The 1sσ level of OLi¹⁰⁺ at R = 1 bohr

An electron in ℝ³ has H = −½Δ − 8/r_A − 3/r_B in atomic units, with A and B fixed 1 apart. In ξ = r_A+r_B and η = r_B−r_A, 1sσ has axial angular momentum m = 0, no node in ξ and no node in η. We enclose the 1sσ eigenvalue E.

Bounds are rounded outwards (lower ones down, upper ones up). Gaps and percentages come from the printed numbers, unless stated otherwise.

At R = 0 the level is the 1s state of charge 11, at −121/2. At large R, 1sσ becomes A's n = 1 parabolic state with n₁ = 0, n₂ = 0, at −32. The multipole series −32 − 3/R estimates −35.0000, without proof.

With E = −2p², 2r_Ar_B(H−E) splits into
X = −∂(ξ²−1)∂ + p²(ξ²−1) − 11ξ on ξ > 1 and Y = −∂(1−η²)∂ + p²(1−η²) − 5η on |η| < 1.
Let α be X's lowest eigenvalue, and β Y's lowest. Both grow with p, and they cancel at the p of 1sσ. So any p and λ with α ≥ λ ≥ −β prove E ≥ −2p², and the reverse inequalities prove the reverse.

For a lower bound take p = 4.22 and λ = −2.9, and put ν = 11/2p = 275/211 and x = 8.44(ξ−1). Expand in Laguerre functions, f = e^(−x/2) Σ cₖLₖ(x). X is the diagonal 16.88(k+1/2) − ν(ν−1) − 11, plus D†D with D = x d/dx + x/2 − 64/211. D†D is a sum of squares that link neighbouring k. Dropping the squares that reach k ≥ 2 can only lower X + 2.9. It leaves a diagonal tail ≥ 33.7 and this form, exact in the proof and rounded here:
−0.05532c₀² + 16.82c₁² + (0.3033c₀ + c₁)².
Gaussian elimination, here and below on the exact form, gives the pivots 0.0367 (c₀), 15.3 (c₁). Each negative one counts an eigenvalue under λ, and with no negative pivot, α ≥ −2.9.

On series Σ (2l+1)uₗPₗ(η) of Legendre polynomials, Y − 2.9 has the form Σ [(2l+1)(l²+l−7.9)uₗ² + 5(l+1)(uₗ−uₗ₊₁)² + 17.8084(l+1)(l+2)(uₗ−uₗ₊₂)²/(2l+3)]. Dropping the squares that reach l ≥ 6 leaves a tail ≥ 34.1 and this symmetric 6×6 band matrix:
l | diagonal | to l+1 | to l+2 | pivot
0 | 8.972 | −5 | −11.87 | 8.97
1 | 18.67 | −10 | −21.37 | 15.9
2 | 57.90 | −15 | −30.53 | 24.8
3 | 124.6 | −20 | −39.57 | 39.6
4 | 184.4 | −25 | – | 37.1
5 | 307.7 | – | – | 45.7
With no negative pivot, β ≥ 2.9 and E ≥ −2(4.22)² ≥ −35.62.

For an upper bound keep every square, but set the coefficients with k ≥ 2 or l ≥ 6 to zero, which can only raise α and β. At p = 4.17, λ = −2.95 and ν = 550/417, X + 2.95 gives
−0.1307c₀² + 16.55c₁² + (0.3189c₀ + c₁)² + (−0.6811c₁)²,
which is about −0.029 at (c₀, c₁) = (1, 0), so α < −2.95. Y − 2.95 gives Σ [(2l+1)(l²+l−7.95)uₗ² + 5(l+1)(uₗ−uₗ₊₁)² + 17.3889(l+1)(l+2)(uₗ−uₗ₊₂)²/(2l+3)], which is about −5.0 at (u₀, u₁, u₂, u₃, u₄, u₅) = (34, 25, 15, 7, 3, 1). So β < 2.95 and E < −34.77.

Keeping N Laguerre and L Legendre terms, and tuning p, gives these bounds on E. The spreads are the distances between the two bounds on α, and on β, at the true p.
N | L | α spread | β spread | lower | upper | gap/(−E) | time
0 | 0 | – | – | −125 | none | – | 7 ms
2 | 2 | 0.0001 | 11 | −104 | −24 | 229% | 6 ms
2 | 4 | 0.0001 | 3 | −49.9 | −33.6 | 47% | 6 ms
2 | 6 | 0.0001 | 0.1 | −35.42 | −34.97 | 1.3% | 6 ms
2 | 8 | 0.0001 | 0.001 | −35.0101 | −35.0050 | 0.015% | 9 ms
3 | 10 | 1×10⁻⁶ | 4×10⁻⁶ | −35.005407 | −35.005384 | 6.6×10⁻⁵% | 7 ms
4 | 12 | 2×10⁻⁸ | 7×10⁻⁹ | −35.005385843 | −35.005385745 | 2.8×10⁻⁷% | 10 ms
The first row, with no squares, solves 2p + 5.5/p − 30.25/p² = 16. With long cuts but one whole group of squares omitted, the bound is −87.2 without p²(1−η²) (149% too low), −37.8 without 5(1−η) (8.0% too low) and −35.37 without D†D (1.0% too low). The estimate −35.0000 was 0.015% too high.

Uncertified, the eigenfunctions of X and Y for 1sσ have ⟨ξ⟩ = 1.124, ⟨ξ²⟩ = 1.278, ⟨η⟩ = 0.873 and ⟨η²⟩ = 0.779. So ⟨1/r_A⟩ = 2(1.124 + 0.873)/(1.278 − 0.779) = 8.00, ⟨1/r_B⟩ = 2(1.124 − 0.873)/(1.278 − 0.779) = 1.01. Their unrounded values give ⟨−½Δ⟩ = 32.0 and, by the virial theorem, dE/dR = 3.0.

Changing B's charge at R = 1, cuts that reach a gap of 0.01% before rounding give:
Z_B | p | N | L | E
0 | 4.0 | 1 | 9 | [−32.001, −31.999]
0.75 | 4.0 | 2 | 9 | [−32.751, −32.750]
1.5 | 4.1 | 2 | 9 | [−33.502, −33.501]
2.25 | 4.1 | 2 | 9 | [−34.254, −34.252]
3 | 4.2 | 2 | 9 | [−35.007, −35.005]
3.75 | 4.2 | 2 | 9 | [−35.760, −35.758]
4.5 | 4.3 | 2 | 9 | [−36.514, −36.512]
The lowest m = 0 level is concave in Z_B, with slope −⟨1/r_B⟩, so the chords beside 3 prove 1.00 ≤ ⟨1/r_B⟩ ≤ 1.01.